Bounds on ground-state correlations in the infinite-U Hubbard model on the lonsdaleite lattice at n = 3/4

Spin-½ electrons move on an infinite three-dimensional lattice with sites A, B, C and D in each cell, and the operators c are projected so that no site is doubly occupied. Each cell's bonds, with the far end's cell offset in brackets, are of two types:
  α: A–B, C–D
  β: B–C, C–B(1,0,0), C–B(0,1,0), D–A(0,0,1), D–A(1,0,1), D–A(0,1,1)
Each site has four bonds.

  H = −Σ_bonds t T_ij,

with T_ij = Σ_σ (c†_iσ c_jσ + h.c.) and n_i = n_i↑ + n_i↓. Here t = 1. There are n = 3/4 electrons per site, or 3 per cell, and e is the ground-state energy per site. What can be proved about ⟨S(B000)·S(C000)⟩ and ⟨T(B000,C000)⟩, with S_i the spin at i, and about other local means, in any ground state averaged over the translations and point symmetries of H? Sites are named by position, so B100 is site B of cell (1,0,0).

Bounds and proved ranges are rounded outwards (lower ends down, upper ends up), and a tiny safety margin can shift even round values. Percentages and ratios come from the printed numbers.

Averaging also over spin rotations changes none of the means bounded here. The state's expectation values (moments) have the given density, and obey four more kinds of constraint. Minimizing and maximizing a mean over all symmetric moments that do so is a semidefinite program, whose dual certifies the range.

Positivity: ⟨O†O⟩ ≥ 0 for every O on one bond, and for all linear combinations of the following. Operators are taken from windows: those of radius 0 to 2, counted in bonds, around the sites C000 B010 C010 B100 C100 B110 hold 6, 18 and 48 sites. The largest supplies c_i. That of radius 1 supplies S_i; n_i; c†_i c_j; c_i c_j; ñ_i c_j; S_i c_j; S_i S_j. Here a pair i, j is a bond; ñ_i = n_i − 2/3. Adjoints and all spin components are included. Positivity is also imposed for all O on the sites B000 C000 D000 B010 B100. These involve 749 moments and give e ≥ −0.798.

Energy: a ground state lies below every trial state. Uncorrelated sites, filled at random, have energy 0. A Fermi sea with one fixed spin direction on each site (a net spin of 0.38 per site) gives e ≤ −0.626. Separate rods holding 3/4 of the bonds, in matrix-product states of bond dimension 50, give e ≤ −0.570. So the moments' energy is held below −0.626.

Stationarity: ⟨[H, O]⟩ = 0 for every number-conserving O. A search among O of low degree gave six independent equations with no new moments, raising the bound to −0.797.

Stability: the state is a ground state of H − μN for some chemical potential μ, so ⟨O†[H − μN, O]⟩ ≥ 0. This is imposed for linear combinations of one-site operators from the window of radius 1. Since μ is unknown, they have to conserve N. For Hermitian O it is the sum rule ⟨[O, [H, O]]⟩ ≥ 0:
  O = n(B000) gives ⟨T(A000,B000)⟩ + 3⟨T(B000,C000)⟩ ≥ 0.

The table has the proved ranges as constraints are added, and then as some are weakened again.
constraints | ⟨S(B000)·S(C000)⟩ | ⟨T(B000,C000)⟩ | seconds
single bonds and energy | −0.469 to 0.157 | 0.250 to 0.501 | 0.1
positivity and energy | −0.250 to 0.148 | 0.250 to 0.437 | 8
+ stationarity | −0.250 to 0.148 | 0.250 to 0.437 | 9
+ stability | −0.250 to 0.148 | 0.250 to 0.437 | 9
no energy ceiling | −0.301 to 0.188 | −0.001 to 0.437 | 8
no energy ceiling and no stability | −0.301 to 0.188 | −0.437 to 0.437 | 8
For ⟨S(B000)·S(C000)⟩, stationarity leaves the range as it is. With no ceiling it is 1.2 times as wide. For ⟨T(B000,C000)⟩, stationarity leaves the range as it is. With no ceiling it is 2.3 times as wide, and there stability cuts 50% of the range.

With all constraints, the proved ranges are these, beside uncertified values.
mean | bonds apart | proved range | best trial state
⟨T(B000,C000)⟩ | 1 | 0.250 to 0.437 | 0.313
⟨T(C000,D000)⟩ | 1 | −0.056 to 0.501 | 0.314
⟨T(B000,D000)⟩ | 2 | −0.293 to 0.247 | −0.109
⟨T(B000,B010)⟩ | 2 | −0.286 to 0.235 | −0.109
⟨S(B000)·S(C000)⟩ | 1 | −0.250 to 0.148 | 0.134
⟨S(C000)·S(D000)⟩ | 1 | −0.449 to 0.160 | 0.134
⟨S(B000)·S(D000)⟩ | 2 | −0.286 to 0.162 | 0.140
⟨S(B000)·S(B010)⟩ | 2 | −0.236 to 0.162 | 0.140
⟨n(C000) n(D000)⟩ | 1 | 0.499 to 0.647 | 0.538
⟨n(B000) n(C000)⟩ | 1 | 0.499 to 0.607 | 0.538
⟨n(B000) n(D000)⟩ | 2 | 0.499 to 0.647 | 0.560
⟨n(B000) n(B010)⟩ | 2 | 0.510 to 0.650 | 0.560

The sign of the spin correlation is left open for ⟨S(B000)·S(C000)⟩, ⟨S(C000)·S(D000)⟩, ⟨S(B000)·S(D000)⟩ and ⟨S(B000)·S(B010)⟩. The energy itself is known to 27% of the 0.626 gained over the uncorrelated sites: −0.797 ≤ e ≤ −0.626.